The order of the unnatural-parity 2p 4ℓ levels of charges −1, −1, +3 with masses 1.5, 1, ∞

Particles 1, 2 and 3 have charges −1, −1, +3 and masses 1.5, 1, ∞, and move in continuous space. With ħ = 1,
H = p₁²/3 + p₂²/2 − 3/r₁ − 3/r₂ + 1/r₁₂,
where r₁ and r₂ are measured from particle 3.
Without the repulsion, the third Pᵉ, the second D° and the lowest Fᵉ levels coincide, in the shell 2p 4ℓ. Only the levels of parity (−1)^(L+1) are meant (ᵉ is even and ° odd), whose sectors have no s orbitals. In all these sectors the continuum starts at E∞ = −1.6875, the 2p energy of the pair (1, 3). Prove in which order the levels lie, by enclosing their binding energies B = E∞ − E.

Bounds and intervals are rounded outwards (lower ends down, upper ends up). So are the percentages, which come from the printed intervals.

First-order perturbation theory, which proves no order, starts from B = 0.2813 and raises the energies by these amounts:
level | direct repulsion | B
Pᵉ | 0.1696 | 0.1117
D° | 0.1800 | 0.1013
Fᵉ | 0.1845 | 0.0968
It suggests the energy order Pᵉ < D° < Fᵉ.

A proof needs an upper bound on one level to fall below a lower bound on another. Bazley's projection replaces 1/r₁₂ by the inverse of the matrix of r₁₂ on j hydrogenic states, which by Cauchy–Schwarz lowers every level. It bounds B for each level and for the next one of its sector:
level | j | B ≤ | next level's B ≤ | exponents of r₁, r₂ in its trial function
Pᵉ | 13 | 0.1385 | 0.0868 | (2.25, 0.65) (2.6, 2.6)
D° | 11 | 0.1303 | 0.0828 | (2.25, 0.65) (2.6, 2.6)
Fᵉ | 9 | 0.1269 | 0.0810 | (2.25, 0.65) (1.7, 1.7)

With ρ the bound on the next level, Temple's inequality E ≥ ⟨H⟩ − σ²/(ρ − ⟨H⟩) turns a function of small variance σ² into a lower bound, and Lehmann's method picks the best one. Rayleigh–Ritz gives the upper bound. The functions are those exponentials times angular factors and polynomials of degree up to Ω in r₁, r₂, r₁₂. Some exponents were tuned beforehand with dozens of terms, which the times leave out. Brackets give the best interval for B so far, Bazley's bound included. A level is refined, up to Ω = 11 or 380 terms, only while its interval overlaps another's, and otherwise keeps its last one.
Ω = 2 (up to 16 terms, 0.1 s): Pᵉ [0.1241, 0.1385], D° [0.1265, 0.1303], Fᵉ [0.12598, 0.12619]. In energy, this puts D° below Fᵉ.
Ω = 3 (up to 38 terms, 0.3 s): Pᵉ [0.1338, 0.1385], D° [0.12798, 0.12897], Fᵉ [0.126034, 0.126046]. In energy, this puts Pᵉ below D° and Fᵉ.

So the energies obey Pᵉ < D° < Fᵉ. Between neighbours whose order is proved, B falls by 3.6 to 7.6% from Pᵉ to D° and 1.5 to 2.3% from D° to Fᵉ. First order has every proved pair right. Upper bounds on the energies alone would have put, for example, Fᵉ below Pᵉ at Ω = 2.